Partition function of an Ising antiferromagnet on an antiprism over a 5-gon

Spins σ = ±1 on sites a to j have H = −ΣJσσ′ over 20 bonds.
J = −1: ai, aj, bc, bd, cd, ce, df, ef, eg, fh, gh, gi
J = −2: ab, ac, bj, de, fg, hi, hj, ij
Bound ln Z at kT = 2.

Bounds are rounded outwards (lower ones down, upper ones up), and the gaps between them come from the printed numbers.

As a trial state, keep only the tree ac, ai, bd, bj, de, eg, fg, gi, hj. Correlations multiply along it, with t₁ = tanh(1/2) = 0.4621 and t₂ = tanh(1) = 0.7616, so the other bonds' J⟨σσ⟩ are: ab via iged, 2t₁⁴t₂; aj via igedb, −t₁⁴t₂²; bc via degia, −t₁⁴t₂²; cd via aige, t₁³t₂²; ce via aig, −t₁³t₂; df via eg, t₁t₂²; ef via g, −t₁t₂; fh via gedbj, −t₁²t₂⁴; gh via edbj, t₁²t₂³; hi via jbdeg, −2t₁³t₂³; ij via gedb, 2t₁³t₂². Gibbs–Bogoliubov adds (−t₁t₂ + t₁t₂² − t₁³t₂ + 2t₁⁴t₂ + 3t₁³t₂² + t₁²t₂³ − 2t₁⁴t₂² − 2t₁³t₂³ − t₁²t₂⁴)/T to 10 ln 2 + 5 ln cosh(1) + 4 ln cosh(1/2), so ln Z ≥ 9.563. Retuning the tree's correlations gives 9.582, with de moving most, to −0.86.

If a random tree contains each bond with probability ρ, then H is the mean of tree models with couplings J/ρ, and convexity bounds ln Z from above. With the three trees
ac, ai, bd, bj, ce, de, ef, gi, hi
ab, aj, bc, cd, eg, fg, fh, hj, ij
ab, ac, bj, de, df, fg, gh, hj, ij
equally likely, ln Z ≤ 10 ln 2 + (26/3) ln cosh(3/2) + (1/3) ln cosh(3) ≤ 15.116. Weighting all spanning trees by Π|J| makes ρ = |J| times the effective resistance: it runs from about 0.32 on aj to about 0.60 on ac. The unrounded values give 15.138.

Any n sites can hold Σρ ≤ n − 1, and within that limit the best ρ evens out |J|/ρ. The densest part is the whole graph, with Σ|J| = 28 for nine tree bonds. So ln Z ≤ 10 ln 2 + 9 ln cosh(14/9) ≤ 15.086, whatever the signs.

Splitting Z by the relative signs of some spins merges them into one, which feels the sum of their fields. Each line bounds one branch's ln Z with its own best ρ, after any constant ΣJσσ′/T among the merged spins.
i = j: field −2a − 2b − g − 4h; −1 + 9 ln 2 + ln cosh(2) + 7 ln cosh(11/7) ≤ 13.0071
i = −j: field 2b − g; 1 + 9 ln 2 + 7 ln cosh(9/7) + ln cosh(1) ≤ 12.3357
i = j = a: field −4b − 2c − g − 4h; −2 + 8 ln 2 + 2 ln cosh(2) + 5 ln cosh(8/5) ≤ 10.9293
i = j = −a: field 2c − g − 4h; 8 ln 2 + ln cosh(2) + 5 ln cosh(7/5) + ln cosh(1) ≤ 11.1334
i = −j = a: field −2c − g; 1 + 8 ln 2 + 5 ln cosh(6/5) + 2 ln cosh(1) ≤ 10.3812
i = −j = −a: field 4b + 2c − g; 1 + 8 ln 2 + ln cosh(2) + ln cosh(3/2) + 4 ln cosh(11/8) + ln cosh(1) ≤ 12.1347
i = j = a = b: field −3c − d − g − 4h; −4 + 7 ln 2 + ln cosh(2) + 5 ln cosh(8/5) ≤ 6.9111
i = j = a = −b: field −c + d − g − 4h; 7 ln 2 + ln cosh(2) + 5 ln cosh(7/5) ≤ 10.0065
i = j = −a = b: field c − d − g − 4h; 7 ln 2 + ln cosh(2) + 5 ln cosh(7/5) ≤ 10.0065
i = j = −a = −b: field 3c + d − g − 4h; 7 ln 2 + ln cosh(2) + 5 ln cosh(8/5) ≤ 10.9111
i = −j = a = b: field −3c − d − g; 1 + 7 ln 2 + ln cosh(3/2) + 4 ln cosh(11/8) + ln cosh(1) ≤ 10.1166
i = −j = a = −b: field −c + d − g; 1 + 7 ln 2 + 5 ln cosh(6/5) + ln cosh(1) ≤ 9.2543
i = −j = −a = b: field c − d − g; 3 + 7 ln 2 + 5 ln cosh(6/5) + ln cosh(1) ≤ 11.2543
i = −j = −a = −b: field 3c + d − g; −1 + 7 ln 2 + ln cosh(3/2) + 4 ln cosh(11/8) + ln cosh(1) ≤ 8.1166
The table sums Z over these branches and those of further splits, giving each its own retuned tree for the lower bound. The spins are picked greedily for the upper bound, in an untimed search. Gaps are relative to ln Z − 10 ln 2, which by enumeration is 3.239.
spins merged | ln Z ≥ | ln Z ≤ | gap | time
ij | 9.847 | 13.420 | 110% | 0.09 s
ija | 9.960 | 12.745 | 86% | 0.2 s
ijab | 9.896 | 12.283 | 74% | 0.3 s
ijabe | 10.080 | 11.697 | 50% | 0.4 s
ijabed | 10.114 | 10.753 | 20% | 0.7 s
ijabedg | 10.137 | 10.514 | 12% | 0.9 s

Of ten rings of 3 bonds, all are frustrated; of ten rings of 4 bonds, none is frustrated. Enumeration gives the levels −14 (×4), −12 (×22), −10 (×32), −8 (×78), … and ln Z = 10.170. Bethe's choice ρ = 1 gives 11.843, which the bounds already show to be too high. At other temperatures, without branching, ln Z is bounded as follows.
T | tree ≥ | exact | reweighted ≤
8 | 7.14 | 7.22 | 7.60
4 | 7.68 | 7.95 | 9.42
1 | 15.72 | 16.05 | 28.72
1/2 | 29.43 | 29.48 | 56.70